Frustrating spins 1/2 on an 11-site fragment of the triangular lattice

All 11 sites have spin s = 1/2. H = Σ J Sᵢ·Sⱼ over 20 bonds:
J = 1 on 1–5, 2–5, 2–6, 3–6, 3–7, 4–7, 5–8, 5–9, 6–9, 6–10, 7–10, 7–11
J = x on 1–2, 2–3, 3–4, 5–6, 6–7, 8–9, 9–10, 10–11
As x rises from 0, bound the first point x* at which the ground state's total spin changes.

Bounds are rounded outwards (lower ones down, upper ones up), and the intercepts and slopes of the states' lines are rounded up. Percentages come from the printed bounds.

Write H = A + xB. For x ≤ 0, Lieb–Mattis applies to the sublattices {1,2,3,4,8,9,10,11} and {5,6,7}, of spins 8×1/2 = 4 and 3×1/2 = 3/2, so S = 5/2. Let E be the lowest energy with S = 5/2, and F that of the other 5 sectors. Certified diagonalization (<0.1 s) gives, at x = 0:
S | multiplets | energy ≥ | slope ⟨B⟩ ≤
1/2 | 132 | −4.047 | 0.911
3/2 | 165 | −4.244 | 1.340
5/2 | 110 | −4.411 | 1.724
7/2 | 44 | −2.398 | 1.762
9/2 | 10 | 0.119 | 1.890
11/2 | 1 | 2.999 | 2.001

Split B into solvable pieces, with S(…) summing spins:
  0.5 S₂·S(1,3) ≥ −0.5×(1/2)×(1 + 1) = −0.5; likewise S₃·S(2,4), S₉·S(8,10) and S₁₀·S(9,11)
  S₆·S(5,7) ≥ −(1/2)×(1 + 1) = −1
  0.5 S₁·S₂ ≥ −0.5×(1/2)×(1/2 + 1) = −0.375; likewise S₃·S₄, S₈·S₉ and S₁₀·S₁₁
Pairs in several pieces get their full J: 2×0.5 = 1 on 1–2, 2–3 (and pairs equivalent by symmetry). So B ≥ −4×0.5 − 1 − 4×0.375 = −4.5. By Weyl, F ≥ −4.244 − 4.5x while E's state at x = 0 gives E ≤ −4.41 + 1.724x, so x* ≥ 0.166/6.224 ≥ 0.0266.

E and F are concave, so they lie above their chords and below their states' lines ⟨A⟩ + x⟨B⟩. The spin holds while one of E's lines is under F's chords, and has changed once one of F's lines is under E's chords. A coarse scan first finds the spin changed at x = 0.5, so start there.
x = 0.5: E ≥ −3.595 with line −4.347 + 1.508x, and F ≥ −3.711 (S = 1/2) with line −3.498 − 0.422x.
  −4.41 + 1.724x minus F's chord is −0.166 at 0 and 0.163 at 0.5, so x* ≥ 0.5×0.166/0.329 ≥ 0.25.
  −3.498 − 0.422x minus E's chord is 0.913 at 0 and −0.114 at 0.5, so x* ≤ 0.5×0.913/1.027 ≤ 0.45.
x = 0.3: E ≥ −3.908 with line −4.393 + 1.62x, and F ≥ −3.859 (S = 3/2) with line −4.223 + 1.216x.
  [0, 0.3] is safe: at worst, at 0.3, −3.907 < −3.859.
  −4.393 + 1.62x minus F's chord is −0.048 at 0.3 and 0.128 at 0.5, so x* ≥ 0.3 + 0.2×0.048/0.176 ≥ 0.354.
  −3.498 − 0.422x minus E's chord is 0.2834 at 0.3 and −0.114 at 0.5, so x* ≤ 0.3 + 0.2×0.2834/0.3974 ≤ 0.443.
x = 0.4: E ≥ −3.749 with line −4.376 + 1.57x, and F ≥ −3.74 (S = 3/2) with line −4.2 + 1.152x.
  [0.3, 0.4] is safe: at worst, at 0.4, −3.748 < −3.740.
  −4.376 + 1.57x minus F's chord is −0.008 at 0.4 and 0.12 at 0.5, so x* ≥ 0.4 + 0.1×0.008/0.128 ≥ 0.406.
  −4.2 + 1.152x minus E's chord is 0.0098 at 0.4 and −0.029 at 0.5, so x* ≤ 0.4 + 0.1×0.0098/0.0388 ≤ 0.426.
x = 0.43: E ≥ −3.7016 with line −4.369 + 1.5524x, and F ≥ −3.7084 (S = 1/2) with line −3.9775 + 0.6263x.
  −4.369 + 1.5524x minus F's chord is −0.00804 at 0.4 and 0.006932 at 0.43, so x* ≥ 0.4 + 0.03×0.00804/0.014972 ≥ 0.4161.
  −4.2 + 1.152x minus E's chord is 0.0098 at 0.4 and −0.00304 at 0.43, so x* ≤ 0.4 + 0.03×0.0098/0.01284 ≤ 0.4229.
x = 0.42: E ≥ −3.7172 with line −4.3715 + 1.5583x, and F ≥ −3.7169 (S = 3/2) with line −4.1934 + 1.1347x.
  [0.4, 0.42] is safe: at worst, at 0.42, −3.7170 < −3.7169.
  −4.3715 + 1.5583x minus F's chord is −0.000114 at 0.42 and 0.006969 at 0.43, so x* ≥ 0.42 + 0.01×0.000114/0.007083 ≥ 0.4201.
  −4.1934 + 1.1347x minus E's chord is 0.000374 at 0.42 and −0.003879 at 0.43, so x* ≤ 0.42 + 0.01×0.000374/0.004253 ≤ 0.4209.

So 0.4201 ≤ x* ≤ 0.4209. The width is 0.19% of the lower end, and Weyl's bound reached 6.3% of that end. To first order in x, S = 3/2 would cross at (−4.244 + 4.411)/(1.724 − 1.34) ≈ 0.435. Classical spins start to cant near 0.354. Further diagonalization finds a ground state with S = 3/2 at x = 0.422; S = 1/2 at x = 0.5, 1, 1.5, 2, 3, 5 and 10.